20 free fermions in a polyomino of 13 squares

· A B · ·
· C D E F
· G H I ·
J K L M ·

A to M are unit squares. Spinless fermions fill the lowest 20 levels λₙ of the continuum −∇² in their union, which has hard walls. Bound each level and the total energy. Which particle numbers close a shell?

Bounds, including those on the gaps between levels, are rounded outwards (lower ones down, upper ones up). Gaps and percentages come from the printed bounds.

With area 13, the Li–Yau bound on the sum is 2π×20²/13 ≥ 193.3. Cutting the region into rectangles, and freeing each side that isn't entirely wall, lowers every level. A rectangle's levels are π² times the sum of (half-waves/length)² along x and y:

piece | size | hard on | levels/π²
ABCD | 2×2 | left, top | (1/4)² + (1/4)² = 1/8; (1/4)² + (3/4)² = 5/8; (3/4)² + (1/4)² = 5/8; (3/4)² + (3/4)² = 9/8; (1/4)² + (5/4)² = 13/8; (5/4)² + (1/4)² = 13/8; too high: (3/4)² + (5/4)² = 17/8
EF | 2×1 | right, top | (1/4)² + (1/2)² = 5/16; (3/4)² + (1/2)² = 13/16; (5/4)² + (1/2)² = 29/16; too high: (1/4)² + (3/2)² = 37/16
GHIKLM | 3×2 | right, bottom | (1/6)² + (1/4)² = 13/144; (1/2)² + (1/4)² = 5/16; (1/6)² + (3/4)² = 85/144; (5/6)² + (1/4)² = 109/144; (1/2)² + (3/4)² = 13/16; (5/6)² + (3/4)² = 181/144; (7/6)² + (1/4)² = 205/144; (1/6)² + (5/4)² = 229/144; (1/2)² + (5/4)² = 29/16; (7/6)² + (3/4)² = 277/144; too high: (5/6)² + (5/4)² = 325/144
J | 1×1 | left, bottom, top | (1/2)² + 1 = 5/4; too high: (3/2)² + 1 = 13/4

Hard partitions raise every level:

piece | size | levels/π²
AB | 2×1 | (1/2)² + 1 = 5/4; 1 + 1 = 2; too high: (3/2)² + 1 = 13/4
CDEGHIKLM | 3×3 | (1/3)² + (1/3)² = 2/9; (1/3)² + (2/3)² = 5/9; (2/3)² + (1/3)² = 5/9; (2/3)² + (2/3)² = 8/9; (1/3)² + 1 = 10/9; 1 + (1/3)² = 10/9; (2/3)² + 1 = 13/9; 1 + (2/3)² = 13/9; (1/3)² + (4/3)² = 17/9; (4/3)² + (1/3)² = 17/9; 1 + 1 = 2; (2/3)² + (4/3)² = 20/9; (4/3)² + (2/3)² = 20/9; 1 + (4/3)² = 25/9; (4/3)² + 1 = 25/9; (1/3)² + (5/3)² = 26/9; (5/3)² + (1/3)² = 26/9; too high: (2/3)² + (5/3)² = 29/9
F, J | 1×1 | 1 + 1 = 2; too high: 1 + 2² = 5

Crouzeix–Raviart levels μₙ on triangles of diameter at most h give 1/λₙ ≤ 1/μₙ + (0.1893h)² (Liu). This proves λ₂₃ ≥ 28.5, which lets the Lehmann–Goerisch method turn 22 piecewise polynomial Ritz functions into lower bounds. Level by level, there are four lower bounds and two upper ones:

n | ≥ cut | ≥ enclosing 5×4 box | ≥ Liu | ≥ Lehmann | ≤ Ritz | ≤ partitioned
1 | 0.89 | 1.01 | 1.90 | 1.9128 | 1.9129 | 2.20
2 | 1.23 | 2.19 | 4.04 | 4.0724 | 4.0725 | 5.49
3 | 3.08 | 2.86 | 5.07 | 5.1214 | 5.1215 | 5.49
4 | 3.08 | 4.04 | 6.73 | 6.7797 | 6.7798 | 8.78
5 | 5.82 | 4.16 | 7.99 | 8.0917 | 8.0918 | 10.97
6 | 6.16 | 5.94 | 9.85 | 9.9711 | 9.9712 | 10.97
7 | 6.16 | 6.02 | 10.82 | 10.9327 | 10.9328 | 12.34
8 | 7.47 | 6.93 | 11.10 | 11.2590 | 11.2592 | 14.26
9 | 8.01 | 7.13 | 12.39 | 12.5454 | 12.5455 | 14.26
10 | 8.01 | 8.78 | 13.91 | 14.1056 | 14.1057 | 18.65
11 | 11.10 | 9.10 | 14.93 | 15.1455 | 15.1457 | 18.65
12 | 12.33 | 10.26 | 15.85 | 16.0980 | 16.0982 | 19.74
13 | 12.40 | 10.48 | 17.02 | 17.2785 | 17.2790 | 19.74
14 | 14.05 | 11.44 | 18.35 | 18.6428 | 18.6433 | 19.74
15 | 15.69 | 11.86 | 19.35 | 19.7391 | 19.7393 | 19.74
16 | 16.03 | 12.33 | 20.16 | 20.5720 | 20.5731 | 21.94
17 | 16.03 | 13.42 | 20.63 | 21.0371 | 21.0379 | 21.94
18 | 17.88 | 14.82 | 23.59 | 24.0774 | 24.0836 | 27.42
19 | 17.88 | 15.42 | 24.04 | 24.5913 | 24.5961 | 27.42
20 | 18.98 | 15.81 | 24.79 | 25.3805 | 25.3853 | 28.52

Below, bracketing sums the cut and partitioned columns, and the finer Liu row and the last row sum theirs. The other rows are separate runs. Rows with a polynomial degree use Lehmann–Goerisch and Ritz, on meshes that are plain or graded towards the re-entrant corners. Liu's totals are compared with the last upper bound.

method | size | total ≥ | total ≤ | gap/upper | time
bracketing | 4 and 4 pieces | 202 | 329 | 39% | –
Liu, h = 0.50 | 294 edges | 227.6 | – | 21% | 70 ms
Liu, h = 0.13 | 4920 edges | 282.5 | – | 1.7% | 0.9 s
degree 2 | 87 functions | no bound, as Ritz value 22 is 33.30 | 317.5 | – | 10 ms
degree 3 | 208 functions | 268 | 290 | 7.6% | 30 ms
degree 3, graded | 514 functions | 274 | 289 | 5.2% | 70 ms
degree 5, graded | 2346 functions | 287.354 | 287.375 | 0.0073% | 0.3 s

With λ₂₁ ≥ 26.2495, the lower bounds' mean spacing is 1.22. The widest proved gaps follow 17 particles (at least 3.03, or 2.5 spacings), one particle (at least 2.15, or 1.8 spacings) and five particles (at least 1.87, or 1.5 spacings). Even the narrowest, after seven particles, is at least 0.32, so all 20 levels are simple.